Certified correlations of a spin-½ Heisenberg branched chain with five sites and one pendant spin per cell

Each cell n ∈ ℤ has spins aₙ, bₙ, cₙ, dₙ and fₙ of length ½ (ħ = 1), and

H = Σₙ [aₙ·bₙ + aₙ·cₙ + cₙ·aₙ₊₁ + bₙ·dₙ + dₙ·fₙ].

Bound the mean of O = bₙ·dₙ, averaged over n, in every ground state, and then other correlations.

Bounds, including those on probabilities, are rounded outwards (lower ones down, upper ones up). Widths and probabilities come from the printed bounds.

The spectrum of O runs from −0.75 to 0.25. A matrix-product state of bond dimension χ = 48 has energy at most U = −2.1222 per cell. A ground state of H is a trial state for H + tΣₙO, so if that operator's energy is at least L(t), then t⟨O⟩ ≥ L(t) − U.

For t = 2, that operator is the sum of the translates of

K = a₁·b₁ + a₁·c₁ + c₁·a₂ + 3 b₁·d₁ + d₁·f₁.

The sectors of K begin at −3.5114 for total spin 0, −3.343 for 1, −1.841 for 2 and 1.75 for 3. So ⟨O⟩ ≥ (−3.512 + 2.1222)/2 ≥ −0.695.

For t = −0.5, take

K = a₂·b₂ + a₂·c₂ + c₁·a₂ + 0.5 b₁·d₁ + d₁·f₁.

The sectors of K begin at −(13 + 2√3)/8 ≈ −2.05801 for total spin ½, −(13 + 2√3)/8 ≈ −2.05801 for 3/2, −0.875 for 5/2 and 1.125 for 7/2. So ⟨O⟩ ≤ (−2.059 + 2.1222)/(−0.5) ≤ −0.126.

Averaged over translations, any state's density matrix on the consecutive sites c₁, d₁, f₁, a₂, b₂, c₂, d₂, f₂, a₃, b₃, c₃ (written c₁…c₃) has equal marginals on its first and last six spins. Minimizing the energy over all such matrices, at round values of t picked with hindsight from the optimization below, gives:

t | L(t) | ⟨O⟩
−0.5 | −2.001 | ≤ −0.242
−0.2 | −2.0723 | ≤ −0.249
−0.1 | −2.1042 | ≤ −0.180
0.2 | −2.2227 | ≥ −0.503
0.5 | −2.371 | ≥ −0.498
1 | −2.661 | ≥ −0.539

With t optimized for each side, and shown rounded, the interval closes as follows. Each row rests on separate certificates, which are not printed. Widths are fractions of the operator's spectral range.

best cluster tried of each length, by L(0) | L(0) | best t (lower, upper) | ⟨O⟩ | width | time
a₁…a₂ | −2.494 | 2.8, −2.36 | −0.689 to 0.159 | 85% | 0.2 s
b₁…c₂ | −2.203 | 1.0, −0.569 | −0.663 to −0.182 | 48% | 0.06 s
c₁…f₂ | −2.187 | 0.75, −0.545 | −0.598 to −0.161 | 44% | 0.08 s
b₁…f₂ | −2.172 | 0.622, −0.467 | −0.582 to −0.197 | 39% | 0.2 s
a₁…f₂ | −2.163 | 0.527, −0.427 | −0.561 to −0.206 | 36% | 0.5 s
c₁…c₃ | −2.140 | 0.334, −0.298 | −0.489 to −0.259 | 23% | 2 s

Without any U, c₁…c₃ allows −0.75 to 0.25; with U = −1.24999 (χ = 1), −0.75 to 0.25; with U = −1.878 (χ = 2), −0.720 to 0.071; with U = −2.102 (χ = 4), −0.537 to −0.204.

The same method bounds other means. The last two columns, from the density matrix that gives L(0) and from the trial state, are uncertified.

operator | spectral range | proved on c₁…c₃ | width | at L(0) | trial state
aₙ·bₙ | 1 | −0.479 to −0.282 | 20% | −0.385 | −0.395
aₙ·cₙ | 1 | −0.495 to −0.271 | 22% | −0.382 | −0.381
bₙ·dₙ | 1 | −0.489 to −0.259 | 23% | −0.377 | −0.368
dₙ·fₙ | 1 | −0.673 to −0.486 | 19% | −0.592 | −0.598
bₙ·cₙ | 1 | 0.129 to 0.230 | 10% | 0.191 | 0.193
cₙ·dₙ | 1 | −0.199 to −0.023 | 18% | −0.109 | −0.109
fₙ·aₙ₊₁ | 1 | −0.187 to −0.014 | 17% | −0.099 | −0.091
cₙ·fₙ | 1 | 0.055 to 0.184 | 13% | 0.128 | 0.129
dₙ·aₙ₊₁ | 1 | 0.002 to 0.136 | 13% | 0.074 | 0.068

These averages over n have consequences. The spins aₙ and bₙ are entangled for at least some n, as −0.282 < −0.25, the limit for separable states, and form a singlet with mean probability 53.2 to 72.9%. The spins aₙ and cₙ are entangled for at least some n, as −0.271 < −0.25, and form a singlet with mean probability 52.1 to 74.5%. The spins bₙ and dₙ are entangled for at least some n, as −0.259 < −0.25, and form a singlet with mean probability 50.9 to 73.9%. The spins dₙ and fₙ are entangled for at least some n, as −0.486 < −0.25, and form a singlet with mean probability 73.6 to 92.3%.